A wire network of five cells at flux 1/12 per square

· · 1 1 2 ·
· 3 3 1 4 ·
3 3 4 4 4 4
5 · · · · ·

Equal digits mark the unit squares of one cell, and thin wires follow the cells' outlines. With f = 1/12 flux quanta per square, bound the lowest eigenvalue λ of (−i d/ds − a)², where a is the vector potential along a wire and junctions are Kirchhoff. In a superconductor, λ sets the Little–Parks shift of Tc.

Bounds are rounded outwards (lower ones down, upper ones up). Percentages come from the printed bounds.

From the picture's lower left corner, the junctions are at A(4, 4), B(2, 3), C(4, 3), D(5, 3), E(3, 2), F(0, 1), G(1, 1), H(2, 1). A ring of length P whose flux is δ from an integer costs at least (2πδ/P)². Share out each wire's kinetic energy among rings:

cells enclosed | wires | P | flux | level | share | share×level ≥
2 | AC AD CD | 4 | 1/12 | π²/576 | 1/12 | 0.0014
3 | BE BF EH FG GH | 10 | 1/3 | π²/225 | 1/6 | 0.0073
4 | CD CE DH EH | 12 | 5/12 | 25π²/5184 | 1/12 | 0.0039
5 | FG FG′ | 4 | 1/12 | π²/576 | 2/3 | 0.0114
1, 2 | AB AD BE CD CE | 10 | 1/3 | π²/225 | 5/12 | 0.0182
1, 3 | AB AC BF CE EH FG GH | 14 | 7/12 | 25π²/7056 | 1/12 | 0.0029
1, 4 | AB AC BE CD DH EH | 16 | 2/3 | π²/576 | 1/12 | 0.0014
2, 4 | AC AD CE DH EH | 14 | 1/2 | π²/196 | 1/3 | 0.0167
3, 4 | BE BF CD CE DH FG GH | 18 | 3/4 | π²/1296 | 1/12 | 0.0006
3, 5 | BE BF EH FG′ GH | 12 | 5/12 | 25π²/5184 | 1/4 | 0.0118

No wire's shares may exceed 1 in all, and each wire collects share×level from every ring through it. The phase θ is for later.

wire | cells beside it | ℓ | θ = 2πf∫x dy | share used | cost per probability
AB | 1 | 3 | −π/3 | 7/12 | 0.0182 + 0.0029 + 0.0014 = 0.0225
AC | 1, 2 | 1 | −2π/3 | 7/12 | 0.0014 + 0.0029 + 0.0014 + 0.0167 = 0.0224
AD | 2 | 2 | −5π/6 | 5/6 | 0.0014 + 0.0182 + 0.0167 = 0.0363
BE | 1, 3 | 2 | −π/2 | 1 | 0.0073 + 0.0182 + 0.0014 + 0.0006 + 0.0118 = 0.0393
BF | 3 | 4 | −π/6 | 7/12 | 0.0073 + 0.0029 + 0.0006 + 0.0118 = 0.0226
CD | 2, 4 | 1 | 0 | 3/4 | 0.0014 + 0.0039 + 0.0182 + 0.0014 + 0.0006 = 0.0255
CE | 1, 4 | 2 | −2π/3 | 1 | 0.0039 + 0.0182 + 0.0029 + 0.0167 + 0.0006 = 0.0423
DH | 4 | 7 | −11π/6 | 7/12 | 0.0039 + 0.0014 + 0.0167 + 0.0006 = 0.0226
EH | 3, 4 | 2 | −π/3 | 1 | 0.0073 + 0.0039 + 0.0029 + 0.0014 + 0.0167 + 0.0118 = 0.0440
FG | 3, 5 | 1 | 0 | 1 | 0.0073 + 0.0114 + 0.0029 + 0.0006 = 0.0222
FG′ | 5 | 3 | π/6 | 11/12 | 0.0114 + 0.0118 = 0.0232
GH | 3 | 1 | 0 | 7/12 | 0.0073 + 0.0029 + 0.0006 + 0.0118 = 0.0226

The cheapest wire bounds the whole, so λ ≥ 0.0222, set by FG. From above, London's trial state has constant modulus. If its phase winds (0, 0, 0, 1, 0) times around the cells, its loop currents 2πj obey Kirchhoff's equations, with lengths as resistances and winding − flux as the source:

8j₁ − j₂ − 2j₃ − 2j₄ = −1/4
−j₁ + 4j₂ − j₄ = −1/12
−2j₁ + 10j₃ − 2j₄ − j₅ = −1/3
−2j₁ − j₂ − 2j₃ + 12j₄ = 1 − 5/12
−j₃ + 4j₅ = −1/12

Thus j ≈ (−0.034035, −0.020539, −0.036083, 0.035213, −0.029854), and Σj×(right side) ≈ 0.045277. Times 4π², over the total length 29, this gives λ ≤ 0.06164. The windings (0, 0, 1, 0, 0) give the next-lowest value, 0.08307.

Solving on each wire gives an exact count. The levels below k² number Σ⌊kℓ/π⌋ plus the negative pivots of the Hermitian matrix with diagonal Σ cot kℓ and off-diagonals −Σexp(iθ)/sin kℓ.

Here every kℓ is below π, so only the pivots count.

k | pivots, A to H | count
0.2251 | 7.68, 3.78, 7.96, 1.47, 2.14, 5.36, 3.44, 0.0012 | 0
0.2252 | 7.68, 3.78, 7.96, 1.47, 2.14, 5.35, 3.43, −0.0058 | 1

The count gives 0.050670 ≤ λ ≤ 0.050716. The rings reach 44% of that upper bound, and London's exceeds it by 22%.

The three methods at this and other fields:

flux f | rings' bound, best shares | λ | London's bound | windings
1/16 | 0.0204 | 0.0491 to 0.0492 | 0.0546 | (0, 0, 0, 0, 0)
1/12 | 0.0236 | 0.050670 to 0.050716 | 0.0617 | (0, 0, 0, 1, 0)
1/8 | 0.0306 | 0.0609 to 0.0610 | 0.0733 | (0, 0, 1, 1, 0)
3/16 | 0.0247 | 0.0540 to 0.0541 | 0.0704 | (1, 0, 1, 1, 0)
1/4 | 0.0221 | 0.0500 to 0.0501 | 0.0578 | (1, 0, 1, 1, 0)
3/8 | 0.0258 | 0.0813 to 0.0814 | 0.123 | (1, 0, 2, 2, 0)
1/2 | 0.0495 | 0.101 to 0.102 | 0.225 | (2, 0, 2, 3, 0)